Critical couplings of the finite-range well 1 + 8r⁶, from Birman–Schwinger traces

In the continuum in three dimensions, H = −∇² − g v(r) (ħ = 1, mass ½), with v(r) = 1 + 8r⁶ for r < 1 and v = 0 beyond. Bound states with ℓ = 0 appear at couplings g₁ < g₂ < …. Bound the first two from the sums Tₙ = Σⱼ gⱼ⁻ⁿ, then repeat for ℓ = 1 and for ℓ = 2.

Bounds are rounded outwards (lower ones down, upper ones up). Percentages come from the printed numbers.

At zero energy the radial function is f, with f″ + 2f′/r = −g v f and f(0) = 1. It joins 1/r at r = 1 when the Jost function D(g) = f(1) + f′(1) vanishes. In f = Σ(−g)ⁿfₙ, with f₀ = 1, the step from v fₙ to fₙ₊₁ turns r^p into r^(p+2)/((p + 2)(p + 3)). With D = Σ(−g)ⁿdₙ, so that dₙ₊₁ = ∫₀¹ r v fₙ dr:

v f₀ = 1 + 8r⁶
f₁ = r²/6 + r⁸/9
d₁ = 1/2 + 1 = 3/2 = 1.5
v f₁ = r²/6 + 13r⁸/9 + 8r¹⁴/9
f₂ = r⁴/120 + 13r¹⁰/990 + r¹⁶/306
d₂ = 1/24 + 13/90 + 1/18 = 29/120 ≈ 0.2416667
v f₂ = r⁴/120 + 79r¹⁰/990 + 1823r¹⁶/16830 + 4r²²/153
f₃ = r⁶/5040 + 79r¹²/154440 + 1823r¹⁸/5755860 + r²⁴/22950
d₃ = 1/720 + 79/11880 + 1823/302940 + 1/918 = 18353/1211760 ≈ 0.01514574
d₄ ≈ 0.0005051857

Decimals are shown rounded, and later steps use unrounded values. D is the determinant Π(1 − g/gⱼ) of a positive kernel, so T₁ = d₁, T₂ = d₁T₁ − 2d₂, and so on by Newton's identities:

T₂ = 9/4 − 29/60 = 53/30 ≈ 1.766667
T₃ = 53/20 − 29/80 + 18353/403920 = 11779/5049 ≈ 2.332937
T₄ = 11779/3366 − 1537/3600 + 18353/807840 − 98786917/48886437600 ≈ 3.093159

Positivity means Tₙ^(−1/n) < g₁ < Tₙ₋₁/Tₙ. By Bonferroni's inequalities, the first zero of D cut off at order n is a lower bound for odd n and an upper one for even n. A validated node count gives 0.75405147 < g₁ < 0.75405148, and brackets give each printed bound's relative error, from the middle of that interval.

n | Tₙ^(−1/n) | Tₙ₋₁/Tₙ | zero at order n
1 | 0.666 (12%) | none | 0.666 (12%)
2 | 0.7523 (0.23%) | 0.850 (13%) | 0.7597 (0.75%)
3 | 0.753990 (0.0082%) | 0.7573 (0.43%) | 0.75391 (0.019%)
4 | 0.7540487 (0.00037%) | 0.75423 (0.024%) | 0.7540537 (0.00030%)

Four traces also define a 2×2 Ritz problem, (T₁ − gT₂)(T₃ − gT₄) = (T₂ − gT₃)², or g² − 23.57107g + 17.20673 = 0. Its roots G₁ ≈ 0.7541206 and G₂ ≈ 22.817 give g₁ ≤ 0.754121, 2.6 times closer than T₃/T₄, and g₂ ≤ 22.9. Taking G₂⁻⁴ ≈ 3.69×10⁻⁶ out of T₄ gives g₁ ≥ 0.7540489, barely above 0.7540487. Taking G₁⁻² ≈ 1.758403 out of T₂ gives g₂ ≥ 11.0, which is 11% below the node count's g₂ ≈ 12.305.

For ℓ = 1, the divisor is (p + 2)(p + 5) and D = f(1) + f′(1)/3:
v f₀ = 1 + 8r⁶
f₁ = r²/10 + r⁸/11
d₁ = 1/6 + 1/3 = 1/2 = 0.5
v f₁ = r²/10 + 49r⁸/55 + 8r¹⁴/11
f₂ = r⁴/280 + 49r¹⁰/7150 + r¹⁶/418
d₂ = 1/120 + 49/1650 + 1/66 = 117/2200 ≈ 0.05318182
v f₂ = r⁴/280 + 1773r¹⁰/50050 + 7773r¹⁶/135850 + 4r²²/209
f₃ = r⁶/15120 + 197r¹²/1001000 + 2591r¹⁸/17117100 + r²⁴/33858
d₃ = 1/5040 + 197/200200 + 2591/2445300 + 1/3762 = 171707/68468400 ≈ 0.002507828
d₄ ≈ 0.00006716735
T₂ = 1/4 − 117/1100 = 79/550 ≈ 0.1436364
T₃ = 79/1100 − 117/4400 + 171707/22822800 = 15049/285285 ≈ 0.05275076
T₄ ≈ 0.02637538 − 0.007638843 + 0.001253914 − 0.0002686694 ≈ 0.01972178
Then g² − 45.56770g + 114.5989 = 0, so 2.66848 ≤ g₁ ≤ 2.6716 and, from T₂, 16.8 ≤ g₂ ≤ 42.9.

For ℓ = 2, the divisor is (p + 2)(p + 7) and D = f(1) + f′(1)/5:
v f₀ = 1 + 8r⁶
f₁ = r²/14 + r⁸/13
d₁ = 1/10 + 1/5 = 3/10 = 0.3
v f₁ = r²/14 + 59r⁸/91 + 8r¹⁴/13
f₂ = r⁴/504 + 59r¹⁰/13650 + r¹⁶/546
d₂ = 1/280 + 59/4550 + 1/130 = 63/2600 ≈ 0.02423077
v f₂ = r⁴/504 + 827r¹⁰/40950 + 71r¹⁶/1950 + 4r²²/273
f₃ = r⁶/33264 + 827r¹²/8353800 + 71r¹⁸/807300 + r²⁴/47502
d₃ = 1/15120 + 827/2457000 + 71/175500 + 1/8190 = 4567/4914000 ≈ 0.0009293854
d₄ ≈ 0.00002102742
T₂ = 9/100 − 63/1300 = 27/650 ≈ 0.04153846
T₃ = 81/6500 − 189/26000 + 4567/1638000 = 817/102375 ≈ 0.007980464
T₄ ≈ 0.002394139 − 0.001006509 + 0.0002788156 − 0.00008410969 ≈ 0.001582336
Then g² − 70.19808g + 327.7905 = 0, so 5.0139 ≤ g₁ ≤ 5.030 and, from T₂, 22.2 ≤ g₂ ≤ 65.2.

In these two cases node counts give g₁ ≈ 2.66869 and 5.0153, and g₂ ≈ 20.052 and 27.580, so g₂/g₁ goes from 16.3 to 7.51 and 5.50. Bargmann's 1/T₁ now falls short of g₁ by 25% and 34%, and T₂^(−1/2) by 1.1% and 2.2%. Since 5.030 < 11.0, the first ℓ = 2 level binds before the second ℓ = 0 level.